Ground state of a quantum graph with one independent loop and five Dirichlet ends

The wires are AB, BO, DO, EO of length 1; AC, AE, CD, DE, BO, CO of length 2. On each, the Hamiltonian is −d²/dx². At an end marked O, ψ = 0. At the vertices A to E, ψ is continuous and its outgoing slopes add up to zero. Bound the lowest level λ₁.

Bounds are rounded outwards (lower ones down, upper ones up), and the tabulated energies are rounded up. Gaps come from the printed bounds.

The total length is 16, and every point has two routes to O that share no wire, so rearrangement onto an interval gives λ₁ ≥ π²/256 ≥ 0.0385.

The torsion function w solves −w″ = 1. Its vertex values, named after the vertices, obey Σ(own − neighbour's)/ℓ = Σℓ/2, summed over a vertex's wires, of lengths ℓ:

4A − 2B − C − E = 5
−2A + 5B = 4
−A + 3C − D = 6
−C + 4D − E = 5
−A − D + 4E = 5

So (A, B, C, D, E) = (577, 334, 587, 410, 408)/129.

wire | ℓ | w, with x from the first end | maximum | ∫w | ∫w²
AB | 1 | 577/129 − 119x/86 − x²/2 | 4.473 at A | 3.614 | 13.36
AC | 2 | 577/129 + 134x/129 − x²/2 | 5.012 at x = 134/129 | 9.690 | 46.99
AE | 2 | 577/129 + 89x/258 − x²/2 | 4.532 at x = 89/258 | 357/43 | 34.79
CD | 2 | 587/129 + 27x/86 − x²/2 | 4.600 at x = 27/86 | 361/43 | 35.60
DE | 2 | 410/129 + 128x/129 − x²/2 | 3.671 at x = 128/129 | 7.008 | 24.60
BO | 2 | 334/129 − 38x/129 − x²/2 | 2.589 at B | 140/43 | 6.46
BO | 1 | 334/129 − 539x/258 − x²/2 | 2.589 at B | 1.378 | 2.46
CO | 2 | 587/129 − 329x/258 − x²/2 | 4.550 at C | 5.217 | 17.10
DO | 1 | 410/129 − 691x/258 − x²/2 | 3.178 at D | 1.672 | 3.64
EO | 1 | 136/43 − 229x/86 − x²/2 | 136/43 at E | 1.665 | 3.61

For a positive function, the least value of −w″/w is a lower bound (Barta), so λ₁ ≥ 1/max w ≥ 0.1995. As a trial state, w gives λ₁ ≤ ∫w/∫w² ≈ 50.20/188.6, at most 0.2662.

A bound on λ₂ comes from the trace of the Green function. Between vertices it is the inverse R of the conductance matrix, and 258R has the lower triangle

A: 205
B: 82 136
C: 80 32 220
D: 35 14 64 157
E: 60 24 36 48 156

Setting ψ = 0 at all vertices lowers no level, and reduces Σ1/λₙ by T = Σℓ(Rᵤᵤ + Rᵤᵥ + Rᵥᵥ)/3 = (423 + 1010 + 842 + 882 + 722 + 272 + 136 + 440 + 157 + 156)/774 = 280/43. It leaves the lowest levels π²/4 and π²/4. So 1/λ₁ ≤ T + 4/π², or λ₁ ≥ 0.1445, and 1/λ₂ ≤ T + 8/π² − 1/0.2662, or λ₂ ≥ 0.28. That barely clears 0.2662.

Grounding one more vertex (ψ = 0 there) gives a lowest level of at most λ₂. The new torsion function peaks at 3.129 for A, 4.059 for B, 3.138 for C, 4.042 for D and 4.078 for E. With A grounded it has B = 4/5, C = 115/41, D = 99/41, E = 76/41 and peaks on CD, so Barta gives λ₂ ≥ 0.319.

With more digits, the energy of w is 50.198/188.62 ≈ 0.26613, and its variance is 16/188.62 − 0.26613² ≈ 0.0140. Temple's bound is 0.26613 − 0.0140/(0.319 − 0.26613), so λ₁ ≥ 0.0013, no better than Barta's 0.1995. Each further step solves −v″ = w and replaces w by v. The table gives its energy and variance, and Temple's bound both with λ₂ ≥ 0.319 and with λ₂ ≥ 0.713, which an exact count of levels proves.

step | upper | variance | lower, with 0.319 | with 0.713 | smaller gap/upper | time so far
1 | 0.266135 | 0.0140 | 0.0013 | 0.2348 | 12% | <1 ms
2 | 0.260912 | 0.00020 | 0.25746 | 0.26046 | 0.17% | 2 ms
3 | 0.2607051 | 1.074×10⁻⁵ | 0.260520 | 0.260681 | 0.0092% | 3 ms
4 | 0.26068982 | 9.3×10⁻⁷ | 0.2606738 | 0.2606877 | 0.00081% | 5 ms